Six quantum particles joined as a network of 9 bonds: bounds from springs

Six distinguishable particles of mass 1, except that number 6 has mass 2, move in the one-dimensional continuum at zero total momentum. They are bonded along 12, 13, 15, 16, 23, 24, 25, 45, 56, and H = Σpᵢ²/2mᵢ + Σ_bonds v(r), with ħ = 1. Bound the ground-state energy E for v = √r and v = r³.

Bounds are rounded outwards (lower ones down, upper ones up), and the constants in their formulas in the safe direction. Percentages come from the printed numbers.

If the kinetic energy is at least Σap², with each p conjugate to its bond, then E is at least the sum of the lowest levels e(a) of ap² + v. The naive split divides each particle's 1/2m equally among its bonds. Any springs kr²/2 on the bonds give a split that wastes nothing: if their ground state has ⟨r²⟩ = (1/2)D on a bond, then a = kD²/2 and p = Σₗ⟨rₗ·r⟩pₗ/⟨r²⟩ (optimized Hall–Post). In the tables D, a and e are rounded down in turn, and sums count each bond of a row. For k = 1 the normal modes' z = ω² solve (z² − 7z + 9)(z³ − 10z² + 29z − 21) = 0, and are 1.09, 1.70, 3.71, 5.20, 5.30, so Σω = ΣD ≈ 8.86.
bonds | naive a | D | a
12, 25 | 1/8 + 1/8 = 1/4 | 0.922137 | 0.425168
13, 45 | 1/8 + 1/4 = 3/8 | 1.069656 | 0.572081
15 | 1/8 + 1/8 = 1/4 | 0.924500 | 0.427350
16, 56 | 1/8 + 1/8 = 1/4 | 0.900918 | 0.405826
23, 24 | 1/8 + 1/4 = 3/8 | 1.072853 | 0.575506

For v = √r, scaling gives e(a) ≥ 1.05961 a^(1/5). The best springs obey k ∝ 1/D^(3/4), solved by iteration (0.05 s) and rounded.
bond | naive e | e at k = 1 | tuned k | D | a | e
12 (×2) | 0.8030 | 0.89301 | 0.96 | 0.95715 | 0.43974 | 0.89905
13 (×2) | 0.8708 | 0.94762 | 0.84 | 1.15291 | 0.55826 | 0.94300
15 | 0.8030 | 0.89392 | 0.97 | 0.94511 | 0.43321 | 0.89636
16 (×2) | 0.8030 | 0.88473 | 1 | 0.90794 | 0.41217 | 0.88748
23 (×2) | 0.8708 | 0.94875 | 0.83 | 1.16237 | 0.56070 | 0.94382
Summing over bonds gives E ≥ 7.4982 (naive), 8.24214 (k = 1) and 8.24306 (tuned k). Parabolas α + 0.85 kr²/2 that touch v lie above it, so envelope theory gives Σα + (1/2)Σω ≤ 5.8351 + 4.2185 × √0.85, and E ≤ 9.7244. A Gaussian with variances sD has ⟨H⟩ ≤ 1.0547/s + 7.4536 s^(1/4), so E ≤ 8.3146 at s = 0.634. Write it as exp(−ρ²/4s). Any function of this hyperradius ρ sees at most −0.84376∇² + 5.1804 √ρ in 5 dimensions, the operator that reproduces those terms, so E ≤ 8.2901. A sum of 50 Gaussians reaches 8.2722 (14 s).
Thus 8.24306 ≤ E ≤ 8.2722. Relative to the best upper bound, the three splits fall short by 9.4%, 0.36% and 0.35%, and the envelope misses by 18%. Tuning the springs closes 3% of the gap left at k = 1.

For v = r³, scaling gives e(a) ≥ 1.02294 a^(3/5). The best springs obey k ∝ √D, solved by iteration (0.05 s) and rounded.
bond | naive e | e at k = 1 | tuned k | D | a | e
12 (×2) | 0.4452 | 0.612331 | 0.94 | 0.943044 | 0.417986 | 0.606104
13 (×2) | 0.5678 | 0.731685 | 1 | 1.076125 | 0.579022 | 0.736999
15 | 0.4452 | 0.614214 | 0.94 | 0.950669 | 0.424772 | 0.611989
16 (×2) | 0.4452 | 0.595462 | 0.93 | 0.931424 | 0.403411 | 0.593333
23 (×2) | 0.5678 | 0.734311 | 1 | 1.078096 | 0.581145 | 0.738619
Summing over bonds gives E ≥ 4.4972 (naive), 5.961792 (k = 1) and 5.962099 (tuned k). Parabolas α + 1.88 kr²/2 that touch v lie below it, so envelope theory gives Σα + (1/2)Σω ≥ −0.9968 + 4.3537 × √1.88, and E ≥ 4.9726. A Gaussian with variances sD has ⟨H⟩ ≤ 1.08844/s + 14.4064 s^(3/2), so E ≤ 5.9951 at s = 0.303. Functions of its hyperradius see at most −0.870752∇² + 1.12849 ρ³ in 5 dimensions, so E ≤ 5.9808. A sum of 50 Gaussians reaches 5.9738 (7.4 s).
Thus 5.962099 ≤ E ≤ 5.9738. Relative to the best upper bound, the three splits fall short by 25%, 0.20% and 0.20%, and the envelope misses by 17%. Tuning the springs closes 3% of the gap left at k = 1.